Fermions at fillings 2/7, 3/7 and 2/3 of the lowest Landau level, with V₁ = 1, V₃ = 0.1 and V₅ = 0.3

Spin-polarized fermions on the infinite plane are confined to the lowest Landau level, with ν particles per flux quantum. A pair with relative angular momentum m costs Vₘ, with V₁ = 1, V₃ = 0.1 and V₅ = 0.3, and all others zero. We bound e, the least energy per particle, in this projected model.

Bounds are rounded outwards: lower ones down, and upper ones (the trial states' energies) up. Gaps and percentages come from the printed numbers.

The guiding centres Rⱼ have a structure factor s = ⟨|Σⱼ exp(ik·Rⱼ)|²⟩/N ≥ 0, averaged over angles and without the mean density's peak. Write x = k² and [f] = ∫s f exp(−x/2) dx. A particle has on average aₘ = 2ν − 2(−1)ᵐ + [Lₘ] ≥ 0 partners of relative angular momentum m, with Laguerre's Lₘ(x). The statistics make aₘ = 0 for even m. Pairs of holes can't be negative in number either, so aₘ ≥ 8 − 4/ν for odd m. With U = L₁ + 0.1L₃ + 0.3L₅ = 7/5 − (14/5)x + (33/20)x² − (31/60)x³ + (1/16)x⁴ − (1/400)x⁵, e = ½ΣVₘaₘ = 1.4ν + 1.4 + [U]/2. Since s ≥ 0, any W ≤ U has [W] ≤ [U]. A certificate is a W whose moment the constraints bound from below. Interval arithmetic proves each inequality for all x > 0.

Those are the pair constraints. For three-fermion operators O, ⟨O†O + OO†⟩ ≥ 0 gives matrix conditions on the same unknowns. T2 is for a pair with odd m and a hole with angular momentum j about it, up to some m + j. Its diagonal is aₘ/4 + [ψ] ≥ 1, where ψ = 2(i!/(i + l)!) xˡ Lᵢ⁽ˡ⁾(x)² exp(−x/2), i = min(m, j) and l = |m − j|. T1 is for three particles, up to some total angular momentum, and starts with 3a₁ + a₃ ≥ 16 − 16/(3ν).

ν = 2/7.
W = −0.357L₀ + 0.775L₁ − 0.162L₂ − 0.068L₄ + 0.264L₅ − 0.018L₆ = 0.434 − 1.391x + 1.8x²/2 − 2.008x³/6 + 0.982x⁴/24 − 0.156x⁵/120 − 0.018x⁶/720 ≤ U

x | 0.5 | 1 | 2 | 4 | 6.4 | 10 | 15.7
U | 0.352 | −0.207 | −0.813 | −3.027 | −6.363 | −3.267 | −223
W | −0.076 | −0.352 | −0.814 | −3.108 | −6.365 | −3.976 | −223

So [W] = −3.288 − 0.868ν + 0.775a₁ + 0.264a₅, and e ≥ 1.8 − 1.768 = 0.032.

ν = 3/7.
W = −0.54L₀ + 0.665L₁ − 0.244L₂ − 0.085L₄ + 0.246L₅ − 0.019L₆ = 0.023 − 0.953x + 1.421x²/2 − 1.74x³/6 + 0.86x⁴/24 − 0.132x⁵/120 − 0.019x⁶/720 ≤ U

x | 0.5 | 1 | 2.4 | 5 | 7 | 10 | 19
U | 0.352 | −0.207 | −1.084 | −4.683 | −6.522 | −3.267 | −1050
W | −0.310 | −0.475 | −1.084 | −4.683 | −6.860 | −6.513 | −1050

So [W] = −3.598 − 0.046ν + 0.665a₁ + 0.246a₅, and e ≥ 2 − 6331/3500 = 669/3500.

ν = 2/3.
W = −0.56L₀ + 0.7L₁ − 0.2L₂ − 0.05L₄ + 0.3L₅ = 0.19 − 1.6x + 2.5x²/2 − 2.8x³/6 + 1.45x⁴/24 − 0.3x⁵/120 ≤ U

x | 0.5 | 1 | 2.5 | 4 | 7 | 9.5 | 15
U | 0.352 | −0.207 | −1.163 | −3.027 | −6.522 | −3.643 | −147
W | −0.352 | −0.569 | −1.173 | −3.170 | −6.784 | −3.654 | −157

So [W] = −281/150 + 0.7(a₁ − 2) + 0.3(a₅ − 2), and e ≥ 7/3 − 281/300 = 419/300.

Upper bounds come from Hartree–Fock states. Uniform occupation gives 2νΣVₘ, and each density wave adds its direct energy less its exchange. Laughlin's 1/p state has aₘ = 0 for m < p, so its energy is at most the largest that the constraints then allow. Each crystal starts as named and is iterated towards self-consistency, which changes its pattern where marked. One crystal that converged poorly is left out.

State | ν = 2/7 | ν = 3/7 | ν = 2/3
uniform occupation | 0.800 | 1.200 | 1.867
stripes | 0.415 (period 3.1) | 0.828 (period 3.1) | 1.670 (period 3.1)
triangular Wigner crystal | 0.380 | 0.792 | 1.662 (of holes)
triangular crystal of 2-particle bubbles | 0.601 | 0.936 | 1.748 (of holes)
Laughlin fluid | 0.641 (1/3 with quasiholes) | – | –
triangular crystal of 3-particle bubbles | – | 0.758 (relaxed to another pattern) | 1.826 (of holes)
domains of Laughlin's 1/3 and 2/3 | – | 1.092 | 1.702

Optimized lower bounds follow, first from the pair constraints up to a given m, and last with one group of them left out.

Constraints | ν = 2/7 | ν = 3/7 | ν = 2/3 | Time
m ≤ 5 | 0 | 0.133 | 1.399 | 0.02 s
m ≤ 7 | 0.033 | 0.191 | 1.440 | 0.04 s
m ≤ 11 | 0.037 | 0.194 | 1.441 | 0.05 s
m ≤ 15 | 0.042 | 0.197 | 1.444 | 0.06 s
m ≤ 19 | 0.043 | 0.200 | 1.444 | 0.1 s
pairs and T1 to 15 | 0.043 | 0.381 | 1.444 | 0.3 s
pairs and T2 to 4 | 0.043 | 0.200 | 1.444 | 0.1 s
pairs and T2 to 10 | 0.054 | 0.405 | 1.451 | 0.4 s
pairs and T1 to 15 and T2 to 16 | 0.074 | 0.487 | 1.467 | 1.2 s
m ≤ 19 without aₘ ≥ 0 | −0.538 | 0.130 | 1.444 | –
m ≤ 19 without hole pairs | – | – | 1.242 | –

With gaps relative to the best trial energy:
At ν = 2/7, 0.074 ≤ e ≤ 0.380 (81%); T1 and T2 close 9.2% of the gap that pairs leave.
At ν = 3/7, 0.487 ≤ e ≤ 0.758 (36%); T1 and T2 close 51% of the gap that pairs leave.
At ν = 2/3, 1.467 ≤ e ≤ 1.662 (12%); T1 and T2 close 11% of the gap that pairs leave.

The first amplitudes at the relaxations' optima are uncertified, and 0 means under 0.0005.

m | 1 | 3 | 5 | 7
ν = 2/7: aₘ with pair constraints | 0 | 0.87 | 0 | 5.47
with T1 and T2 | 0 | 1.49 | 0 | 2.54
in the best trial state | 0.14 | 0.91 | 1.77 | 1.75
ν = 3/7: aₘ with pair constraints | 0 | 4.02 | 0 | 1.25
with T1 and T2 | 0.36 | 3.12 | 1.01 | 1.00
in the best trial state | 0.86 | 2.36 | 1.38 | 1.30
ν = 2/3: aₘ with pair constraints | 2.00 | 2.89 | 2.00 | 4.64
with T1 and T2 | 2.00 | 3.29 | 2.02 | 2.63
in the best trial state | 2.14 | 2.70 | 3.04 | 2.76